A donor in a square quantum well in a strong magnetic field

A unit charge sits at the origin, and the electron is kept to −0.5 < z < 0.5 by hard walls, with no image forces. In effective atomic units the nonrelativistic electron has H = ½(p + A)² − 100 − 1/r, with A = 100(−y, x, 0), so B = 200, and the lowest Landau level is at 0. In the 3D continuum, enclose E, the lowest level with L_z = −1.

Bounds, including those on constants and percentages, are rounded outwards (lower ones down, upper ones up), as are the least and greatest depths. Gaps and percentages come from the printed numbers.

Binding is measured from the empty well's lowest level, ½π² ≈ 4.93480.

The Landau level n costs 200n. Let Vₙ(z) be the attraction's element between levels 0 and n. A unit charge at the origin has V₀ = 10·[(1 − 2ζ²)g + 2ζ]/2, with ζ = 10·|z| and g = √π exp(ζ²) erfc ζ. That peaks at ½√(100π) ≤ 8.87, where (Vₙ/V₀)² = 1/8, 3/64 and 25/1024 for n = 1, 2, 3, and falls as 1/|z| − 0.01/|z|³. On n ≥ 1, a computed matrix norm gives 1/r ≤ 0.73n√B, so the attraction and E use at most 0.73/√200 + 4.9349/200 ≤ 0.077 of those levels' cost. Completing the square on them puts E between the lowest levels of the 1D wells V₀ and
  W = V₀ + Y/0.923,  Y = Σ Vₙχₙ over all n ≥ 1.
Freezing z gives χₙ = Vₙ/(200n), and Schur's test allows the smoothed χₙ = (200n + ½p_z²)⁻¹Vₙ, taken on the whole line. The table's Y is summed from unrounded Vₙ.
z | axial attraction | V₀ | V₁ | V₂ | frozen Y | smoothed Y
0 | ∞ | 8.86 | 3.13 | 1.9 | 0.066 | 0.048
0.025 | 40.0 | 8.47 | 2.77 | 1.6 | 0.048 | 0.039
0.05 | 20.0 | 7.73 | 2.17 | 1.1 | 0.028 | 0.025
0.1 | 10.0 | 6.21 | 1.23 | 0.46 | 0.0082 | 0.0092
0.2 | 5.00 | 4.16 | 0.422 | 0.091 | 9.1e-4 | 0.0012
0.5 | 2.00 | 1.93 | 0.0480 | 0.0029 | 1.2e-5 | 1.3e-5

The nodes of u″ = −q²u, q² = 2(depth + ε), count the levels below ε. Take ε = −1.05 with the frozen W's greatest depth in each step, and ε = −0.38 with V₀'s least. Start from u′(0) = 0, by symmetry, and carry q and u′/u unrounded.
z | greatest | q | final u′/u | least | q | final u′/u
0 to 0.03 | 8.94 | 3.97 | −0.476 | 8.33 | 3.99 | −0.479
0.03 to 0.05 | 8.39 | 3.83 | −0.777 | 7.72 | 3.83 | −0.781
0.05 to 0.07 | 7.77 | 3.67 | −1.06 | 7.09 | 3.66 | −1.07
0.07 to 0.09 | 7.12 | 3.48 | −1.33 | 6.48 | 3.49 | −1.34
0.09 to 0.11 | 6.51 | 3.30 | −1.60 | 5.93 | 3.33 | −1.60
0.11 to 0.14 | 5.96 | 3.13 | −1.99 | 5.22 | 3.11 | −1.99
0.14 to 0.17 | 5.25 | 2.90 | −2.38 | 4.64 | 2.92 | −2.39
0.17 to 0.2 | 4.66 | 2.69 | −2.80 | 4.14 | 2.74 | −2.82
0.2 to 0.25 | 4.16 | 2.49 | −3.62 | 3.51 | 2.50 | −3.65
0.25 to 0.31 | 3.53 | 2.23 | −5.02 | 2.94 | 2.26 | −5.08
0.31 to 0.5 | 2.96 | 1.95 | −33400 | 1.92 | 1.75 | 1630 (after a node)
With 0 and 1 nodes in z > 0, −1.05 ≤ E ≤ −0.38.

With fine steps, and χ₁ to χ_N smoothed and used in the trial f(z)(|0⟩ + Σχₙ|n⟩):
N | lower | upper | gap/binding | seconds
0 | −0.749 | −0.732 | 0.30% | 0.1
1 | −0.7472 | −0.7429 | 0.076% | 0.1
3 | −0.7469 | −0.7448 | 0.037% | 0.1
10 | −0.7468 | −0.7452 | 0.028% | 0.2
40 | −0.7468 | −0.7452 | 0.028% | 0.1
Relative gaps use the electron's binding energy at the best upper bound, 5.68. The adiabatic approximation, which keeps V₀ alone, has its level between −0.7326 and −0.7323. So the fine steps account for a gap of at most 0.0053%, and that approximation misses between 0.22% and 0.26% of the binding.

The adiabatic state has ⟨V₀⟩ ≈ 5.75 and √⟨z²⟩ ≈ 0.172 (uncertified), and rms distance from the axis √(4/200) ≈ 0.141.

Varying L_z:
L_z | lower | upper
0 | −2.7745 | −2.7645
−1 | −0.7468 | −0.7452
−2 | 0.13055 | 0.13120
−3 | 0.66732 | 0.66771
−4 | 1.04460 | 1.04487
−5 | 1.33067 | 1.33088